Sums of squares for the gap of a 5-state chain with a matrix-product ground state

On an infinite chain with the states |0⟩, |1⟩, |2⟩, |3⟩, |4⟩, Ω has amplitudes ⋯A(s₁)A(s₂)⋯, where
A(0) = [[0,1,0], [1,0,0], [0,2,0]]
A(1) = [[0,0,0], [1,0,−2], [0,1,0]]
A(2) = [[2,0,2], [0,1,0], [3,0,−1]]
A(3) = [[1,0,−1], [0,−1,0], [2,0,−1]]
A(4) = [[1,0,−1], [0,1,0], [−3,0,−1]]
In H = Σhᵢ, each h = P₁ + 3P₂ acts on 2 adjacent sites. The P's project on the spans of these vectors:
P₁: |00⟩ + 2|01⟩ + |22⟩ − |23⟩ − |24⟩ − |32⟩ − |34⟩ − |42⟩ + |43⟩ − 2|44⟩; 2|00⟩ + 2|10⟩ − |11⟩ − |23⟩ + |24⟩ − |32⟩ − |33⟩ + |34⟩ + |42⟩ + |43⟩ + |44⟩; 2|00⟩ − 2|01⟩ − |10⟩ + |23⟩ − 2|33⟩ − 2|44⟩; 2|00⟩ − |01⟩ − |10⟩ + 2|11⟩ − |24⟩ − |32⟩ + 2|33⟩ − |42⟩ + |43⟩ − |44⟩; |00⟩ + |01⟩ − |10⟩ − |11⟩ + |24⟩ + |32⟩ − 2|33⟩ + 2|34⟩ + |42⟩ + 2|43⟩ − |44⟩; 2|00⟩ + |01⟩ + |11⟩ + |24⟩ + |32⟩ − 3|33⟩ − |34⟩ + |42⟩ + |44⟩; 3|00⟩ + 2|10⟩ + |22⟩ + |23⟩ + |24⟩ + |32⟩ + |33⟩ − 2|34⟩ + |42⟩ − |44⟩; 2|00⟩ + |01⟩ + |10⟩ − 3|11⟩ − |22⟩ + |23⟩ − 2|24⟩ + |32⟩ − |34⟩ − |42⟩ − |43⟩ − |44⟩
P₂: |02⟩ + |03⟩ + |13⟩ + |30⟩ − |31⟩; |03⟩ + |04⟩ + |12⟩ − |30⟩ + |41⟩; |02⟩ + |12⟩ + |21⟩ + |30⟩ + 2|41⟩; |02⟩ − |03⟩ − 2|13⟩ − |14⟩ + |30⟩ + |40⟩; 2|03⟩ − |04⟩ + |12⟩ − |13⟩ + |21⟩ − |40⟩; |03⟩ − |04⟩ + |20⟩ − |21⟩ + |31⟩ − |40⟩ + 2|41⟩; |02⟩ + |03⟩ − |04⟩ − |13⟩ − |14⟩ − |21⟩ − 2|30⟩ − |31⟩; 2|02⟩ + |04⟩ − |12⟩ − |14⟩ − |20⟩ + 2|21⟩ + 2|31⟩ − |41⟩
Bound the bulk gap Δ.

All bounds are rounded outwards (lower ones down, upper ones up). The percentage width comes from the printed bounds, as does the factor after “at least”, which is rounded down.

The entries of A(s₁)A(s₂) give the 2-site states that occur in Ω:
(1,1): |00⟩ + |01⟩ + 10|22⟩ + 6|23⟩ − 4|24⟩ − |32⟩ − |33⟩ + 4|34⟩ − |42⟩ − |43⟩ + 4|44⟩
(1,2): |02⟩ − |03⟩ + |04⟩ + 6|20⟩ + 2|21⟩ − |30⟩ − |31⟩ − |40⟩ − |41⟩
(1,3): −2|01⟩ + 2|22⟩ − 4|23⟩ − 4|24⟩ + 3|32⟩ + 3|42⟩
(2,1): 2|02⟩ + |03⟩ + |04⟩ − 4|12⟩ − 3|13⟩ + 7|14⟩ + |20⟩ + |21⟩ − |30⟩ − |31⟩ + |40⟩ + |41⟩
(2,2): |00⟩ − 3|10⟩ − 2|11⟩ + |22⟩ − |23⟩ + |24⟩ − |32⟩ + |33⟩ − |34⟩ + |42⟩ − |43⟩ + |44⟩
(2,3): 2|02⟩ − |03⟩ − |04⟩ + 4|12⟩ + |13⟩ + |14⟩ − 2|21⟩ + 2|31⟩ − 2|41⟩
(3,1): 2|00⟩ + 2|01⟩ + |10⟩ + |11⟩ + 3|22⟩ + |23⟩ + 6|24⟩ + |32⟩ + 5|34⟩ − 9|42⟩ − 5|43⟩
(3,2): 2|02⟩ − 2|03⟩ + 2|04⟩ + |12⟩ − |13⟩ + |14⟩ + |20⟩ − |21⟩ − |31⟩ − 5|40⟩ − |41⟩
(3,3): −4|01⟩ − 2|11⟩ + 7|22⟩ − 2|23⟩ − 2|24⟩ + 5|32⟩ − |33⟩ − |34⟩ − 5|42⟩ + 4|43⟩ + 4|44⟩
They span 9 of 25 dimensions. Products of length 2 span all 3×3 matrices and 3 sites have exactly 9 zero-energy states. So on any longer stretch those differ only by their end indices, and Ω is the infinite chain's only one.

The transfer map E(X) = ΣA(s)XA(s)ᵀ is [[6,2,1,2,6], [5,−4,2,7,0], [2,−2,3,−2,4], [5,7,2,−4,0], [22,−2,5,−2,3]] on X₁₁,X₁₃,X₂₂,X₃₁,X₃₃ and [[2,1,0,2], [1,2,2,0], [3,−2,−1,−2], [−2,3,−2,−1]] on X₁₂,X₂₁,X₂₃,X₃₂. From (x + 11)(x² − 11)(x² − 2x + 11)(x⁴ − 15x³ − 85x² + 851x − 2144) = 0 its top eigenvalue is λ = 17.48, with left eigenvector L = [[1,0,0.03752], [0,0.2460,0], [0.03752,0,0.4824]] and right R = [[1,0,0.4085], [0,0.4575,0], [0.4085,0,1.565]]. The next in modulus is −11, so the correlation length is 2.16.

One site has density matrix [[0.050,0.015,0,0,0], [0.015,0.048,0,0,0], [0,0,0.539,0.048,−0.149], [0,0,0.048,0.119,−0.007], [0,0,−0.149,−0.007,0.244]]. A single mode Σₓe^(ikx)(Oₓ − ⟨O⟩)Ω is orthogonal to Ω, so Δ is at most its energy f/S, where f and S are the Fourier sums over all x of ⟨O₀†HOₓ⟩ and of the connected Cₓ = ⟨O₀†Oₓ⟩. Cₓ and S come from unrounded values. The 9 best distinct bounds from the |s⟩⟨t|, with k the best multiple of π/2 or π/3 for each O:
O | ⟨O⟩ | C₀, C₁, C₂ | f | k | S | Δ ≤
|2⟩⟨2| | 0.539 | 0.248, 0.0170, 0.0135 | 0.314 + 0.0207 cos k | 0 | 0.306 | 1.10
|2⟩⟨3| | 0.0481 | 0.116, −0.0420, 0.0215 | 0.10222 − 0.021603 cos k | π | 0.28997 | 0.428
|2⟩⟨4| | −0.149 | 0.222, −0.0839, 0.0558 | 0.204 − 0.0289 cos k | π | 0.688 | 0.339
|3⟩⟨2| | 0.0481 | 0.537, −0.0420, 0.0215 | 0.767 + 0.131 cos k | π | 0.711 | 0.895
|3⟩⟨3| | 0.119 | 0.104, −0.0108, −0.000639 | 0.1485 − 0.04612 cos k | 0 | 0.08080 | 1.27
|3⟩⟨4| | −0.00732 | 0.244, −0.0254, 0.00815 | 0.392 − 0.0526 cos k | π | 0.337 | 1.32
|4⟩⟨2| | −0.149 | 0.517, −0.0839, 0.0558 | 0.578 + 0.110 cos k | π | 0.983 | 0.477
|4⟩⟨3| | −0.00732 | 0.118, −0.0254, 0.00815 | 0.1425 − 0.06426 cos k | π | 0.2117 | 0.977
|4⟩⟨4| | 0.244 | 0.184, −0.0100, −0.000919 | 0.263 − 0.00385 cos k | π | 0.209 | 1.28
Optimizing a plane wave of one tensor B that replaces the A's on 1, 2, 3 sites (36, 180, 900 parameters, 8 s) gives Δ ≤ 0.0976, 0.0900, 0.0888 at k = π.

Lower bounds. Let εₘ be the least nonzero level of m consecutive terms with open ends. Terms more than 1 apart commute, so their products are ≥ 0, and ‖h‖ ≤ 3. Squaring the block and adding its translates, as Knabe did, then gives Δ ≥ (mεₘ − 3)/(m − 1), which no length below makes positive. More flexibly, a semidefinite program makes Σᵢⱼhᵢhⱼ/(m − |i − j|) − γΣhᵢ/m + Y⊗1 − 1⊗Y ≥ 0 on the block, where Y acts on the excited states of m − 1 terms, within each class of strings that they connect. Over all translates Y cancels and only distant products are missing, so H² ≥ γH and Δ ≥ γ.
m | largest matrix | εₘ ≥ | unknowns in Y | γ | seconds
2 | 63 | 0.2512 | 72 | fails (≈ −0.87) | 0.1
3 | 313 | 0.2193 | 3422 | 0.0458 | 17

What mattered at m = 3. Each version of that inequality is limited by a worst block state (uncertified), whose products at distance 0, 1, … add up to about the best γ, in units of its energy. With Y = 0 it has 23, 57, 20% of its energy on successive terms, whereas Y forces equal shares.
version | % of its energy in the leading parts of h | products by distance | γ
Y = 0 | P₂: 72, P₁: 28 | 2.439, −3.242, 0.248 | none
no products beyond distance 1 | P₁: 53, P₂: 47 | 1.932, −2.239 | none
full | P₁: 79, P₂: 21 | 1.4298, −1.4807, 0.0967 | 0.0458
The best trial state puts 82, 18% of its energy in P₁, P₂.

So 0.0458 ≤ Δ ≤ 0.0888, a width of 48% of the upper bound. The level ε₃ exceeds Δ by a factor of at least 2.4. A ring of 6 sites has gap 0.0863 (uncertified).